Building a superpotential for the Cornell potential for bottom–charm mesons, one function at a time

In the continuum in three dimensions, H = −0.4∇² + V(r), in GeV and GeV⁻¹, for a reduced mass of 1.25, with V(r) = −0.25/r + 0.15r. Bound the lowest level E with ℓ = 0 and with ℓ = 1 by factorizing H. Errors are relative to the kinetic energy.

Bounds are rounded outwards (lower ones down, upper ones up). Errors come from the printed numbers, unless stated otherwise.

For ℓ = 0 and any φ(r), let A = d/dr − 1/r + φ. On reduced radial functions H = 0.4A†A + L, where L = V + 0.4(φ′ + 2φ/r − φ²), so E ≥ inf L (Barta), as A†A ≥ 0. If the solution of Au = 0 has a finite norm and energy, it gives the upper bound ⟨L⟩. Maximizing inf L is a convex problem. Of 32 candidate terms, each step adds the one that does best and can be rounded and proved in interval arithmetic, with near ties going to the shorter formula. A few of the others, picked by rank, are compared with it, using unrounded and uncertified optima. The tables give each step's bounds, L at a few radii, and the time to round and prove the lower bound. Errors are measured from the middle of the node count's interval.

1. Alone, √(0.5 + r) leaves an error of 6.8%. Using a constant instead would make it 5.6 times as large, and using 1/(5 + r) instead would make it 8.5 times as large. With φ = 0.5√(0.5 + r), L = −0.25/r − 0.05 + 0.05r + 0.4√(0.5 + r)/r + 0.1/√(0.5 + r) ≥ 0.304, tightest at r ≈ 1.8. Here u = r exp(−(0.5 + r)^(3/2)/3).
2. Adding r/√(0.25 + r²) removes 81% of the error. That gain would be 98% as large with r e^(−r), 50% with a constant and under 1% with 1/r. With φ = 0.61√(0.5 + r) − 0.182r/√(0.25 + r²), L = −0.25/r − 0.07442 + 0.00116r + 0.488√(0.5 + r)/r + 0.088816r√(0.5 + r)/√(0.25 + r²) + 0.122/√(0.5 + r) − 0.2184/√(0.25 + r²) − 0.0132496r²/(0.25 + r²) + 0.0728r²/(0.25 + r²)^(3/2) ≥ 0.3167, tightest at r ≈ 0.74 and 2.3. Here u = r exp(0.182√(0.25 + r²) − 61(0.5 + r)^(3/2)/150).
3. Adding r/√(25 + r²) removes 44% of the error. That gain would be 87% as large with e^(−0.2r), 44% with r e^(−4r²) and under 1% with 1/r. With φ = 0.46√(0.5 + r) − 0.047r/√(0.25 + r²) + 0.27r/√(25 + r²), φ′ = 0.23/√(0.5 + r) − 0.094/(1 + 4r²)^(3/2) + 6.75/(25 + r²)^(3/2) and L ≥ 0.318, tightest at r ≈ 2.1.
4. Adding r/(25 + r²) removes 91% of the error. That gain would be 89% as large with r e^(−0.2r). With φ = 0.442√(0.5 + r) − 0.0254r/√(0.25 + r²) + 0.514r/√(25 + r²) − 1.182r/(25 + r²), φ′ = 0.221/√(0.5 + r) − 0.0508/(1 + 4r²)^(3/2) + 12.85/(25 + r²)^(3/2) + 1.182(5 + r)(r − 5)/(25 + r²)² and L ≥ 0.31949, tightest at r ≈ 0.42, 1.6 and 3.5.

A validated node count gives 0.319637417 < E < 0.319637418, with a kinetic energy near 0.230.
step | lower | error | upper | error | L(0.3) | L(0.94) | L(1.7) | L(2.7) | L(5) | time
1 | 0.304 | 6.8% | 0.32002 | 0.17% | 0.436 | 0.325 | 0.304 | 0.313 | 0.380 | 8 ms
2 | 0.3167 | 1.3% | 0.319695 | 0.025% | 0.3798 | 0.3173 | 0.3173 | 0.3171 | 0.3273 | 40 ms
3 | 0.318 | 0.71% | 0.319655 | 0.0076% | 0.3230 | 0.3196 | 0.3185 | 0.3189 | 0.3443 | 50 ms
4 | 0.31949 | 0.064% | 0.31963754 | 0.000053% | 0.32001 | 0.31978 | 0.31951 | 0.31960 | 0.32168 | 90 ms

Refitting without one term multiplies the final unrounded error by ∞ (√(0.5 + r)), 24 (r/√(0.25 + r²)), 21 (r/√(25 + r²)) and 11 (r/(25 + r²)). At step 4 the dual optimum (uncertified), the lowest-energy distribution that these terms can't rule out, puts probabilities 0.1050, 0.7066 and 0.1884 at r ≈ 0.4193, 1.613 and 3.458. Its ⟨r⟩ ≈ 1.84 and ⟨V⟩ ≈ 0.0895 compare with the true 1.83 and 0.0900.

For ℓ = 1, L = V + 0.4(φ′ + 4φ/r − φ²).

1. Alone, √(1 + r) leaves an error of 12%. Using a constant instead would make it 2.5 times as large, and using 1/(10 + r) instead would make it 3.3 times as large. With φ = 0.4√(1 + r), L = −0.25/r − 0.064 + 0.086r + 0.64√(1 + r)/r + 0.08/√(1 + r) ≥ 0.572, tightest at r ≈ 2.6. Here u = r² exp(−4(1 + r)^(3/2)/15).
2. Adding e^(−0.1r) removes 98% of the error. That gain would be 97% as large with r/(100 + r²). With φ = 0.5648√(1 + r) − 0.408e^(−0.1r), L = −0.25/r − 0.127599616 + 0.022400384r + 0.90368√(1 + r)/r + 0.18435072√(1 + r)e^(−0.1r) − 0.6528e^(−0.1r)/r + 0.01632e^(−0.1r) + 0.11296/√(1 + r) − 0.0665856e^(−0.2r) ≥ 0.60257, tightest at r ≈ 2.6 and 8.5. Here u = r² exp(−706(1 + r)^(3/2)/1875 − 4.08e^(−0.1r)).
3. Adding r/(1 + r²) removes 89% of the error. That gain would be 95% as large with r e^(−r). With φ = 0.5634√(1 + r) − 0.3924e^(−0.1r) − 0.03083r/(1 + r²), φ′ = 0.2817/√(1 + r) + 0.03924e^(−0.1r) + 0.03083(1 + r)(r − 1)/(1 + r²)² and L ≥ 0.603129, tightest at r ≈ 1.2 and 2.8.

A validated node count gives 0.603196832 < E < 0.603196833, with a kinetic energy near 0.268.
step | lower | error | upper | error | L(0.8) | L(1.8) | L(2.8) | L(4) | L(6) | time
1 | 0.572 | 12% | 0.6061 | 1.1% | 0.825 | 0.595 | 0.574 | 0.611 | 0.723 | 7 ms
2 | 0.60257 | 0.23% | 0.6031980 | 0.00044% | 0.61091 | 0.60333 | 0.60262 | 0.60314 | 0.60319 | 30 ms
3 | 0.603129 | 0.025% | 0.603196886 | 0.000020% | 0.60421 | 0.603206 | 0.603130 | 0.603204 | 0.603161 | 50 ms

At step 3 the dual optimum (uncertified), the lowest-energy distribution that these terms can't rule out, puts probabilities 0.125, 0.804 and 0.071 at r ≈ 1.18, 2.85 and 6.46. Its ⟨r⟩ ≈ 2.90 and ⟨V⟩ ≈ 0.335 compare with the true 2.90 and 0.336.

These factorizations alone put the excitation energy between 0.28349 and 0.28371.